Flux 0 or π in the Hubbard model on a chain with triangles and five sites per cell

Spin-½ electrons move on an infinite one-dimensional lattice with sites A, B, C, D and E in each cell. Each cell's bonds, with the far end's cell offset in brackets, are of three types:
  α: A–C, A–E, C–A(1), E–A(1)
  β: B–C, B–E, C–D, D–E
  γ: C–E
Coordination numbers are 4 for A, 2 for B and D, and 5 for C and E.

  H = −Σ_bonds t T_ij + Σ_sites U d_i,

with T_ij = Σ_σ (c†_iσ c_jσ + h.c.), n_i = n_i↑ + n_i↓ and d_i = n_i↑ n_i↓. Here t = 1 and U = 1. In a second model t has the opposite sign on C–E, in every cell. Which has the lower ground-state energy per site e, at n = 4/5, 1, 6/5, 8/5 and 9/5 electrons per site?

Bounds are rounded outwards (lower ones down, upper ones up), and a tiny safety margin can shift even round values. Gaps come from the printed numbers.

Only the product of signs around a ring matters. The mean diagonal element of the k-th power of the matrix −t_ij sums closed walks of k steps. For k = 2 to 5 it is 3.6, −4.8, 35.6 and −80 in the first model, and 3.6, 4.8, 35.6 and 80 in the second, so rings of three sites tell them apart.

Lower bounds come from Anderson's argument. In a symmetry-averaged state equivalent terms have equal means, so one cell of H − μ Σ n_i has the same mean as any cluster operator h with the same total coefficient for each type of term. That mean is at least the lowest level of h over all particle numbers. The equivalent sites are B ~ D and C ~ E. In the second model the symmetries may change signs of c, so within a type a hopping on a reversed bond counts with a minus sign. The coefficients are optimized on the sites A0 B0 C0 E0, and then on A0 B0 C0 D0 E0 A1 C1 E1, there with T_ij and S_i·S_j allowed on further pairs (S_i the spin at i), in 5 s a point. Sites are named by position, so B1 is site B of cell 1. Upper bounds are from matrix-product states of bond dimension up to 56. The gap between the two is given relative to the energy that the upper bound gains over uncorrelated sites, filled at random so as to minimize just the on-site terms.

For the first model at n = 6/5, with sites numbered from 1 as listed, the coefficients on four sites, at μ = 1.28, round to
  h = −4(T_13 + T_14)/2 − 4(T_23 + T_24)/2 − T_34 + d_1 + 2 d_2 + 2(d_3 + d_4)/2 − 1.28 n_1 − 2.56 n_2 − 2.56(n_3 + n_4)/2.
With 0, 1, 2, … electrons the lowest levels are about 0.00, −6.15, −11.98, −13.55, −14.374, −14.373, −13.87, −10.98, −7.80. The proved minimum gives e ≥ [−14.3736 + 1.28 × 6]/5 ≥ −1.3388. A separate certificate, not shown, has less rounded coefficients, and its own minimum over all particle numbers gives −1.3387.

For the second, the coefficients on four sites, at μ = 0.284, round to
  h = −4(T_13 + T_14)/2 − 4(T_23 + T_24)/2 + T_34 + d_1 + 2 d_2 + 2(d_3 + d_4)/2 − 0.284 n_1 − 0.568 n_2 − 0.568(n_3 + n_4)/2.
The levels are about 0.00, −3.90, −7.50, −8.57, −9.140, −9.140, −8.39, −3.26, 2.16. The proved minimum gives e ≥ [−9.1404 + 0.284 × 6]/5 ≥ −1.4873.

The table's other lower bounds, including all those on 8 sites, come from separate certificates that are not shown. Unless stated otherwise, what follows uses the better lower bound in each row.
n | model | lower bound, 4 sites | lower bound, 8 sites | upper bound | uncorrelated sites | gap
4/5 | first | −1.6873 | −1.2577 | −1.2378 | 0 | 1.6%
4/5 | second | −1.5387 | −1.1361 | −1.1191 | 0 | 1.5%
1 | first | −1.5441 | −1.1112 | −1.0880 | 0 | 2.1%
1 | second | −1.5441 | −1.1112 | −1.0877 | 0 | 2.2%
6/5 | first | −1.3387 | −0.9361 | −0.9191 | 0.2000 | 1.5%
6/5 | second | −1.4873 | −1.0577 | −1.0378 | 0.2000 | 1.6%
8/5 | first | −0.5555 | −0.3194 | −0.2965 | 0.6000 | 2.6%
8/5 | second | −0.9530 | −0.7063 | −0.6883 | 0.6000 | 1.4%
9/5 | first | 0.1999 | 0.2108 | 0.2544 | 0.8000 | 8.0%
9/5 | second | −0.0001 | 0.0113 | 0.0552 | 0.8000 | 5.9%

The second energy minus the first lies, at
  n = 4/5: between −1.1361 + 1.2378 = 0.1017 and −1.1191 + 1.2577 = 0.1386, so the first model is lower.
  n = 1: between −1.1112 + 1.0880 = −0.0232 and −1.0877 + 1.1112 = 0.0235, so these bounds do not decide. The energies are in fact equal: up to signs of c the second model reverses every t, and so does particle–hole conjugation.
  n = 6/5: between −1.0577 + 0.9191 = −0.1386 and −1.0378 + 0.9361 = −0.1017, so the second model is lower.
  n = 8/5: between −0.7063 + 0.2965 = −0.4098 and −0.6883 + 0.3194 = −0.3689, so the second model is lower.
  n = 9/5: between 0.0113 − 0.2544 = −0.2431 and 0.0552 − 0.2108 = −0.1556, so the second model is lower.
The 4-site bounds already decide n = 8/5 and 9/5. By continuity the two energies cross between n = 4/5 and 6/5.